The monomer–dimer gas on a two-dimensional net with coordination 2 and 3

The infinite net has sites A to E in each cell (r₁,r₂). The bonds are A–B, A–C, A–E(0,−1), B–D, C–D, C–E, D–E(1,0) and their translates, where a bare letter means cell 0. Dimers cover bonds, no two sharing a site, with activity z = 1. Bound the pressure p = lim (ln Z)/N per site.

Bounds are rounded outwards (lower ones down, upper ones up). Gaps and percentages come from the printed numbers.

By Heilmann–Lieb the matching polynomial's roots are real, with squares x ≤ 4(3 − 1) = 8. So p is the mean of g(x) = ½ ln(1 + x), whose derivatives alternate in sign. By Godsil, ⟨xᵏ⟩ counts closed walks of length 2k on the tree of self-avoiding paths.

From A or D, the paths of 1, 2, … steps number 3, 5, 10, 16, 28, and the closed walks of 2, 4, … steps 3, 3² + 1 + 2×2 = 14, 3³ + 2×3×5 + 1² + 2×2² + 10 = 76, then 444 and 2708.
From B, the paths of 1, 2, … steps number 2, 4, 8, 14, 26, and the closed walks of 2, 4, … steps 2, 2² + 2×2 = 8, 2³ + 2×2×4 + 2×2² + 8 = 40, then 222 and 1308.
From C, the paths of 1, 2, … steps number 3, 6, 10, 16, 30, and the closed walks of 2, 4, … steps 3, 3² + 3×2 = 15, 3³ + 2×3×6 + 3×2² + 10 = 85, then 509 and 3151.
From E, the paths of 1, 2, … steps number 3, 6, 10, 18, 28, and the closed walks of 2, 4, … steps 3, 3² + 3×2 = 15, 3³ + 2×3×6 + 3×2² + 10 = 85, then 511 and 3179.
With one ring of 4 bonds per cell, the mean first departs from that on the tree of all non-reversing paths at k = 4: 2138/5 − 8×1/5 = 426.

For k = 0, 1, …, the moments mₖ = ⟨xᵏ⟩ begin 1, 14/5, 66/5, 362/5, 426, 13054/5, 82182/5, 527394/5. The means of (8 − x)xᵏ begin 26/5, 46/5, 166/5, 766/5, 3986/5, 4450.

A Gauss, Radau or Lobatto rule replaces the spectrum by a few weighted nodes with the same moments up to order K, fixing none, one or both ends of x's range as nodes. The others are the roots of a polynomial that is orthogonal under the weight which vanishes at those ends. The rule integrates a Hermite interpolant of g, whose remainder has one sign, so rules with a node at 0 give lower bounds and the others upper bounds.
K = 1: Lobatto gives (13/20) g(0) + (7/20) g(8), so p ≥ 0.384.
   Gauss gives g(14/5), so p ≤ 0.668.
K = 2: Radau gives (67/165) g(0) + (98/165) g(33/7), so p ≥ 0.517.
   Radau gives (338/405) g(23/13) + (67/405) g(8) ≈ 0.425 + 0.182, so p ≤ 0.607.
K = 3: Lobatto gives (55/166) g(0) + 0.58056 g(83/23) + (89/1010) g(8) ≈ 0 + 0.4435 + 0.0968, so p ≥ 0.540.
   Gauss, from the roots of 67x² − 443x + 356, gives 0.60675 g(0.93616) + 0.39325 g(5.6758) ≈ 0.2004 + 0.3733, so p ≤ 0.574.
K = 4: Radau, from the roots of 89x² − 741x + 1192, gives (73/298) g(0) + 0.4640 g(2.179) + 0.2910 g(6.147) ≈ 0 + 0.268 + 0.286, so p ≥ 0.554.
   Radau, from the roots of 55x² − 307x + 192, gives 0.5330 g(0.7177) + 0.4205 g(4.864) + (73/1570) g(8) ≈ 0.1442 + 0.3719 + 0.0511, so p ≤ 0.568.
K = 5: Lobatto, from the roots of 192x² − 1405x + 1873, gives (797/3746) g(0) + 0.4311 g(1.753) + 0.33050 g(5.5646) + 0.02564 g(8) ≈ 0 + 0.21829 + 0.31095 + 0.02817, so p ≥ 0.5574.
   Gauss, from the roots of 292x³ − 2995x² + 7639x − 2996, gives 0.42869 g(0.47739) + 0.3494 g(3.335) + 0.22191 g(6.4444) ≈ 0.08365 + 0.25624 + 0.22274, so p ≤ 0.5627.
K = 6: Radau, from the roots of 3745x³ − 45036x² + 153124x − 127143, gives 0.1709 g(0) + 0.369956 g(1.22944) + 0.28347 g(4.1631) + 0.175642 g(6.63306) ≈ 0 + 0.14831 + 0.23266 + 0.17850, so p ≥ 0.5594.
   Radau, from the roots of 3985x³ − 36780x² + 81402x − 26597, gives 0.38640 g(0.39382) + 0.3351 g(2.815) + 0.26455 g(6.021) + 0.013975 g(8) ≈ 0.0642 + 0.2243 + 0.2578 + 0.0154, so p ≤ 0.5617.

Gaps are relative to the last row's midpoint, p ≈ 0.560, and some odd K are skipped.
K | p ≥ | p ≤ | gap/p
6 | 0.5594 | 0.5617 | 0.41%
7 | 0.55989 | 0.56082 | 0.17%
8 | 0.56022 | 0.56063 | 0.073%
10 | 0.560363 | 0.560440 | 0.014%
12 | 0.560389 | 0.560405 | 0.0029%
14 | 0.5603950 | 0.5603981 | 0.00055%
16 | 0.56039613 | 0.56039675 | 0.00011%
These rules and 16 exact moments took 0.2 s. The Mayer series begins 7/5 − 33/10 + 181/15 − 213/4 ≈ −43.08, with growing terms. At K = 8, knowing only x ≤ 16 gives p ≤ 0.56073, and having no ceiling p ≤ 0.56082, which multiply the gap by 1.2 and 1.5.

The covered share of the sites is ρ = ⟨zx/(1 + zx)⟩. Its derivatives in x alternate too, and the rules without the top node are Padé approximants. These are the first few.
ρ ≤ 14z/(5 + 14z) ≤ 0.7369
ρ ≥ 98z/(35 + 165z) = 0.4900
ρ ≤ (938z + 1780z²)/(335 + 2215z + 1780z²) ≤ 0.6278
ρ ≥ (1246z + 4500z²)/(445 + 3705z + 5960z²) ≥ 0.5683
ρ ≤ (4088z + 22658z² + 14980z³)/(1460 + 14975z + 38195z² + 14980z³) ≤ 0.5995
K = 16 gives 0.5898817 ≤ ρ ≤ 0.5898891. The Bethe approximation, which ignores rings, gives p ≈ 0.5592, and that lies 0.21% of p below the lower bound.